Two bosons in a triple well, in one dimension

Two bosons (ħ = m = 1) move in the continuum on the whole line, in the potential v(x) = −2 exp(−(x + 2)²) − 3 exp(−x²) − 3 exp(−(x − 2)²). They have the softened dipolar repulsion w(r) = 1/(r² + 1)^(3/2). E is the lowest level, and E′ the second level.

Bounds, including those on v, orbital energies and Onsager's cost, are rounded outwards (lower ones down, upper ones up). Tabulated gaps come from the printed numbers.

Cutting the line at ±7 with Neumann conditions can only lower E, and v ≥ −0.001 outside. With one or two particles out there, their repulsion dropped and the rest bounded as below, the energy is at least −2.468 − 0.001 = −2.469 or −2 × 0.001 = −0.002. So a lower bound for |x| < 7 holds on the whole line, up to −2.469.

Inside the cuts, orbitals 1 to 4 have energies of at least −2.468, −1.972, −1.320, −0.610. Dropping w gives E ≥ −2 × 2.468 = −4.936.

Onsager: w is positive definite, so the two particles with countercharges 0.1, 0.8 and 0.7 at −2, 0 and 2 have energy ≥ 0, self-terms included. In place of their repulsion, v gains 0.1w(|x + 2|) + 0.8w(|x|) + 0.7w(|x − 2|), at a cost of ½(2 + 0.1² + 0.8² + 0.7²)w(0) + 0.64w(2) + 0.07w(4) ≤ 1.629. The new levels inside the cuts give E ≥ −2 × 1.816 − 1.629 = −5.261, worse than dropping w.

A preliminary trial state gives E ≤ −4.56. Bazley's inequality w ≥ P[P(w + c)⁻¹P]⁻¹P − c holds for any projection P and shift c > 0. If P keeps the orbital products with energy under the cutoff −4.56 + c, all others stay at or above −4.56, and a finite matrix gives the bound. For the orbitals (1,1) alone, ⟨w⟩ ≈ 0.450 would become 1/1.187 − 0.5 ≈ 0.342 at c = 0.5. The cutoff −4.06 keeps (1,1) and (1,2), where 1/(w + 0.5) ≈ [[1.187, 0.026], [0.026, 1.063]]. From unrounded entries and orbital energies, H becomes [[−4.593, −0.020], [−0.020, −3.999]], which gives −4.594. The best trial state's main configurations in the first eight orbitals have these uncertified weights.
orbitals | energy | in that matrix's lowest state | in the best trial state
(1,1) | −2 × 2.468 = −4.936 | 0.9988 | 0.9342
(2,2) | −2 × 1.972 = −3.944 | left out | 0.0450
(1,3) | −2.468 − 1.320 = −3.788 | left out | 0.0148
(1,4) | −2.468 − 0.610 = −3.078 | left out | 0.0022
(1,2) | −2.468 − 1.972 = −4.440 | 0.0012 | 0.0011
(2,3) | −1.972 − 1.320 = −3.292 | left out | 0.0008
(3,3) | −2 × 1.320 = −2.640 | left out | 0.0006
all others | – | under 0.0005 | 0.0013

Rayleigh–Ritz with walls at ±7 gives upper bounds, and gaps are relative to w's effect, 0.375.
c | cutoff | Neumann states | lower | upper | gap | time
0.5 | −4.06 | 2 | −4.60 | −4.48 | 32% | 40 ms
1.5 | −3.06 | 6 | −4.566 | −4.554 | 3.2% | 40 ms
3 | −1.56 | 17 | −4.5616 | −4.5583 | 0.88% | 40 ms
5 | 0.44 | 46 | −4.56086 | −4.56017 | 0.18% | 50 ms
10 | 5.44 | 130 | −4.560667 | −4.560594 | 0.019% | 50 ms
30 | 25.44 | 456 | −4.5606524 | −4.5606498 | 0.00069% | 0.20 s
So −4.5606524 ≤ E ≤ −4.5606498. Even without w, the enclosures of the orbital energies would leave a gap of 1.4×10⁻⁶. Removing one particle leaves one particle in [−2.46796, −2.46795], costing 2.0926898 to 2.0927024.

The same method encloses the other states.
state | bound without w (inside the cuts) | main orbitals and weight | lower | upper | minus E
second level | −4.440 | (1,2), 89% | −3.9692051 | −3.9692019 | [0.5914447, 0.5914505]
third level | −3.944 | (2,2), 62% | −3.6374104 | −3.6374064 | [0.9232394, 0.9232460]

Other repulsions give:
w | E | E′ − E
0.1/(r² + 1)^(3/2) | [−4.89165, −4.89164] | [0.50591, 0.50593]
0.25/(r² + 1)^(3/2) | [−4.82803, −4.82802] | [0.52093, 0.52095]
0.5/(r² + 1)^(3/2) | [−4.72954, −4.72953] | [0.54623, 0.54625]
1.5/(r² + 1)^(3/2) | [−4.42587, −4.42586] | [0.61696, 0.61698]